Whole electrons as constraints: H₂BO⁻ as the B–O bond stretches, (4e, 4o)

The model geometry is planar C2v, with these bond lengths in Å: B–O 1.28; each B–H 1.28. Angle: H1–B–H2 111°. From there B–O is set to r = 1.28, 2.6, 3.2 and 4.1 Å, the pieces moving rigidly. At each point H is the Coulomb Hamiltonian of 4 electrons in the 4 active orbitals of a ¹A₁ CASSCF/cc-pVDZ solution, with 6 inner orbitals (4 a₁, 2 b₂) kept full. This finite model is defined by its integrals in double precision, and its lower bounds say nothing about the continuum.

The active orbitals are rotated to diagonalize their Löwdin population on one side of the bond, A (B, H1 and H2), assigned to A if that exceeds ½, and made natural within each side. At 4.1 Å, A has orbitals 1 and 2 of these (C2v labels):
1 (b₁): B 2pπ
2 (a₁): on B; B 2p 64%, B 2s 30%
3 (a₁): O 2p
4 (b₁): O 2pπ

E(r) is H's lowest singlet eigenvalue, in millihartree (mEh) from −100.785 hartree, and the stretching energy is E(4.1 Å) − E(1.28 Å). Do the density-matrix lower bounds share out fractions of an electron, and what does it buy to forbid that?

Energy bounds are rounded outwards (lower ones down, upper ones up). The gaps and percentages that follow come from the printed numbers.

⟨H⟩ is linear in the one- and two-electron density matrices (the moments), so its minimum under conditions that every state obeys is a lower bound, here certified in interval arithmetic. The minimizing moments are called the optimum. With annihilators a, occupations n = a†a and their total N, ⟨B†B⟩ ≥ 0 for any linear combination B of monomials aa (D), a†a† (Q) or a†a (G). For aaa (T1) or a†aa (T2), the three-electron terms cancel in ⟨B†B + BB†⟩ ≥ 0. The moments are spin-invariant, and obey the sum rules ⟨X(N − 4)⟩ = ⟨XS_z⟩ = 0 for X = 1 or a†a.

A count K, meaning a sum of occupations with integer coefficients, has integer eigenvalues, so ⟨(K − j)(K − j − 1)⟩ ≥ 0 for every whole j. This cut is linear in the moments. It says that if ⟨K⟩ has the fractional part f, then K's variance is at least f(1 − f), where G only asks for 0.

Full CI gives a numerically exact trial state Ψ, and a stretching energy of 277.969 mEh. Each lower bound below is followed by its gap to the trial energy, as a share of that. N_A counts the active electrons on A, and is listed by its mean and variance (rounded and uncertified). A ! marks a variance that no state could have.
r | E ≤ | N_A in Ψ | E ≥ by DQG | its N_A | E ≥ by DQG+T1+T2 | its N_A
1.28 Å | 0.450 | 1.524, 0.629 | −0.636 (0.39%) | 1.525, 0.621 | 0.405 (0.016%) | 1.524, 0.629
2.6 Å | 240.99 | 1.734, 0.228 | 225.38 (5.6%) | 1.649, 0.152 ! | 232.35 (3.1%) | 1.673, 0.169 !
3.2 Å | 269.89 | 1.931, 0.072 | 253.31 (6.0%) | 1.770, 0.050 ! | 257.13 (4.6%) | 1.777, 0.049 !
4.1 Å | 278.419 | 1.994, 0.006 | 260.89 (6.3%) | 1.783, 0.007 ! | 261.49 (6.1%) | 1.784, 0.005 !
So at 4.1 Å, DQG and DQG+T1+T2 share the charge between the sides as no state or mixture of states could.

At 4.1 Å, Ψ has the leading weights |1111⟩ 0.9935, |1021⟩ 0.0054, |0112⟩ 0.0005, |1201⟩ 0.0003 (digits are occupations), and the mean occupations 1.00, 0.99, 1.01, 1.00. The DQG optimum has 0.88, 0.90, 1.10, 1.12. A search over coefficients 0 and ±1 now adds, one at a time, cuts that are violated by over 0.001 (n with no arrow counts both spins). Each line describes the optimum under the cuts above it, only the first few are shown, and a sum marked ≈ was taken before rounding. From DQG, each line's cut is the best of up to six tried, except an opening one for N_A.

From DQG, where E ≥ 260.89:
K = N_A = n₁ + n₂ has the mean 0.879 + 0.904 ≈ 1.783 and, from its terms' variances and covariances, the variance 0.106 + 0.087 + 2(−0.093) ≈ 0.007, below 0.783×0.217 = 0.170 (in Ψ, 1.994 and 0.006). Imposing ⟨(K − 1)(K − 2)⟩ ≥ 0 gives E ≥ 277.783, with 96% of the gap closed.

From DQG+T1+T2, where E ≥ 261.49:
K = N_A = n₁ + n₂ has the mean 1.784 and the variance 0.005, below 0.784×0.216 = 0.169 (in Ψ, 1.994 and 0.006). Imposing ⟨(K − 1)(K − 2)⟩ ≥ 0 gives E ≥ 278.173, with 99% of the gap closed.

At 2.6 Å, the orbitals are 1 [B 2pπ, b₁], 2 [on B, a₁], 3 [O 2p, a₁] and 4 [O 2pπ, b₁], with the first 2 on A. Ψ has the leading weights |1111⟩ 0.684, |1021⟩ 0.180, |0112⟩ 0.087, |0202⟩ 0.026, and the mean occupations 0.89, 0.85, 1.16, 1.11. The DQG optimum has 0.84, 0.81, 1.19, 1.16.

From DQG, where E ≥ 225.38:
K = N_A = n₁ + n₂ has the mean 0.835 + 0.814 ≈ 1.649 and, from its terms' variances and covariances, the variance 0.165 + 0.220 + 2(−0.117) ≈ 0.152, below 0.649×0.351 = 0.228 (in Ψ, 1.734 and 0.228). Imposing ⟨(K − 1)(K − 2)⟩ ≥ 0 gives E ≥ 230.14, with 30% of the gap closed.
K = n₂ + n₃ − n₁ − n₄↑ has the mean 0.5741 and the variance 0.2434, below 0.5741×0.4259 = 0.2445 (in Ψ, 0.5582 and 0.2675). Imposing ⟨K(K − 1)⟩ ≥ 0 gains next to nothing.

From DQG+T1+T2, where E ≥ 232.35:
K = N_A = n₁ + n₂ has the mean 1.673 and the variance 0.169, below 0.673×0.327 = 0.220 (in Ψ, 1.734 and 0.228). Imposing ⟨(K − 1)(K − 2)⟩ ≥ 0 gives E ≥ 234.34, with 23% of the gap closed.

The lower bounds after a few rounds of such cuts, with the share of each gap that the cut for N_A alone closes, and that all of them close (– if the search found none violated by over 0.001, or there was no gap):
r | DQG and cuts | N_A alone | all cuts | DQG+T1+T2 and cuts | N_A alone | all cuts
1.28 Å | −0.636 (0.39%) | – | – | 0.405 (0.016%) | – | –
2.6 Å | 230.15 (3.9%) | 30% (E ≥ 230.14) | 31% | 234.34 (2.4%) | 23% (E ≥ 234.34) | 23%
3.2 Å | 264.62 (1.9%) | 68% (E ≥ 264.62) | 68% | 267.18 (0.97%) | 79% (E ≥ 267.18) | 79%
4.1 Å | 277.783 (0.23%) | 96% (E ≥ 277.783) | 96% | 278.173 (0.088%) | 99% (E ≥ 278.173) | 99%

At 4.1 Å, DQG with cuts (0.1 s, the whole search included) is tighter than DQG+T1+T2 without (0.09 s). In this orbital space the stretching energy is at least 260.89 − 0.450 = 260.44 mEh by DQG, and at least 278.173 − 0.450 = 277.723 by DQG+T1+T2 and cuts.